Free energy of the spin-½ XY antiferromagnet in a field on the ruby lattice at T = 5

The infinite ruby lattice has sites A to F in each cell (x,y). The bonds are A–B, A–C, A–D(−1,0), A–E(0,−1), B–C, B–D, B–F(0,−1), C–E, C–F(−1,0), D–E, D–F, E–F and their translates, where a bare letter means cell 0. Each site has Pauli matrices X, Y, Z, and H is the sum of XᵢXⱼ + YᵢYⱼ over bonds and −2 Zᵢ over sites. Bound f = −T ln tr e^(−H/T) per site.

Bounds are rounded outwards (lower ones down, upper ones up). Gaps and their scale Δ come from the printed numbers, and Δ is rounded up.

Cover the lattice with copies of a tile of N sites. The product of their Gibbs states gives Nf ≤ −T ln tr e^(−H_tile/T) + ⟨cut bonds⟩ (Gibbs–Bogoliubov). For a lower bound, put bonds related by H's symmetries in one class, and divide each coupling in the tile by the share of its class that the tiles keep. H is then the mean of that tiling's symmetric images, and as f is concave in H, Nf is at least the scaled tile's free energy.

The tile 1 = A, 2 = B, 3 = C, 4 = D, 5 = E, 6 = F has these levels, with Sᶻ = ΣZᵢ/2.
Sᶻ = 0: the characteristic polynomial has the factor E⁴ − 4E³ − 64E² + 256, and the levels are −4√3, −5.765, −2 − 2√3 (×2), −4, −2√2 (×2), −2.268, 0 (×3), −2 + 2√3 (×2), 1.940, 2√2 (×2), 4 (×2), 4√3, 10.092
Sᶻ = ±1: −6.231, −4.962 (×2), −4.223, −2.340, −1.378 (×2), −0.895, 1.378, 2.340 (×2), 2.632, 3.642, 4.962, 9.075
Sᶻ = ±2: on ↑↑↑↑↑↓, ↑↑↑↑↓↑, ↑↑↑↓↑↑, ↑↑↓↑↑↑, ↑↓↑↑↑↑, ↓↑↑↑↑↑, [0, 2, 2, 0, 0, 0; 2, 0, 2, 2, 0, 0; 2, 2, 0, 0, 2, 0; 0, 2, 0, 0, 2, 2; 0, 0, 2, 2, 0, 2; 0, 0, 0, 2, 2, 0] gives −4, −2√2, 2 − 2√3, 0, 2√2, 2 + 2√3
Sᶻ = ±3: 0
These are without the field, which adds −4 Sᶻ.
With them unrounded, the trace is 2e^(12/5) + e^(2.17) + e^(2.05) + e^(1.89) + 2e^(1.79) + … ≈ 130.58, and the cut bonds average zero, so f ≤ −4.0599. Scaling 2–4, 3–5 by 3 makes the trace e^(3.46) + e^(16/5) + e^(2.78) + e^(2.69) + e^(2.53) + … ≈ 220.5, so f ≥ −4.4966.

These are the bounds from the most compact tiles found, with times that leave out that search.
N | bonds kept | f ≥ | f ≤ | time
6 | 8 of 12 | −4.4966 | −4.0599 | 0.02 s
12 | 18 of 24 | −4.3360 | −4.0881 | 2 s

Now order the sites by y, then x, then letter. Give each a shield, a few earlier sites, and let h be its bonds to earlier sites plus its field. By strong subadditivity, f is at least the mean over sites of ⟨h⟩ − T[S(site and shield) − S(shield)]. Each term alone is at least −T ln λmax(R), where R is e^(−h/T) traced over the site.
A has the earlier neighbours D(−1,0), E(0,−1), and R has eigenvalues 2.162, 2.309, 2.353, 2.500. Its shield then grows by F(−1,0), F(0,−1).
B has the earlier neighbours A, F(0,−1), and R has eigenvalues 2.162, 2.309, 2.353, 2.500. Its shield then grows by F(−1,0), E(1,−1).
C has the earlier neighbours B, A, F(−1,0), and R has eigenvalues 2.234 (×2), 2.256 (×2), 2.385, 2.452, 2.753, 2.776. Its shield then grows by E(1,−1).
D has the earlier neighbour B, and R has eigenvalues 2.234, 2.256. Its shield then grows by C, E(1,−1), F(1,−1).
E has the earlier neighbours D, C, and R has eigenvalues 2.162, 2.309, 2.353, 2.500. Its shield then grows by F(1,−1), E(1,−1).
F has the earlier neighbours E, D, and R has eigenvalues 2.162, 2.309, 2.353, 2.500. Its shield then grows by F(1,−1), E(1,−1).
So −(5/6) ln(2.500 × 2.500 × 2.776 × 2.256 × 2.500 × 2.500) gives f ≥ −4.59. The Markov entropy decomposition instead minimizes that mean over density matrices that agree wherever their images under H's symmetries overlap, with shields grown to k sites. Its gap to the best tiling's f ≤ −4.0881 is given relative to Δ = 0.714, the most that the best lower bound lets f lie below −T ln 2.
k | unknown averages | f ≥ | gap/Δ | time
1 | 39 | −4.2465 | 22% | 0.3 s
2 | 39 | −4.2216 | 19% | 0.2 s
3 | 153 | −4.1844 | 13% | 0.4 s
4 | 554 | −4.1793 | 13% | 1 s

These are some uncertified averages in the density matrices that attain those bounds.
average | k = 1 | k = 2 | k = 4
⟨XX⟩ on A, B | −0.157 | −0.149 | −0.140
⟨XX⟩ on A, D(−1,0) | −0.212 | −0.208 | −0.176
⟨Z⟩ on A | 0.328 | 0.331 | 0.336
⟨XX⟩ on D(−1,0), E(0,−1) | 0.509 | 0.508 | 0.037
⟨XX⟩ on A, F(0,−1) | 0.400 | 0.097 | 0.051
⟨XX⟩ on B, F(−1,0) | 0.095 | 0.395 | 0.024

With translations as the only lattice symmetry, k = 3 gives −4.2017. For comparison, the high-temperature series −T ln 2 − 4T⁻¹ + (2/3)T⁻² + (32/3)T⁻³ is no bound. It is set beside the bounds on f here.
T | k = 3 ≥ | tiles ≤ | series
20 | −14.061 | −14.035 | −14.060
10 | −7.318 | −7.267 | −7.314
5 | −4.185 | −4.088 | −4.154
5/2 | −2.924 | −2.756 | −2.544
5/4 | −2.526 | −2.281 | 1.822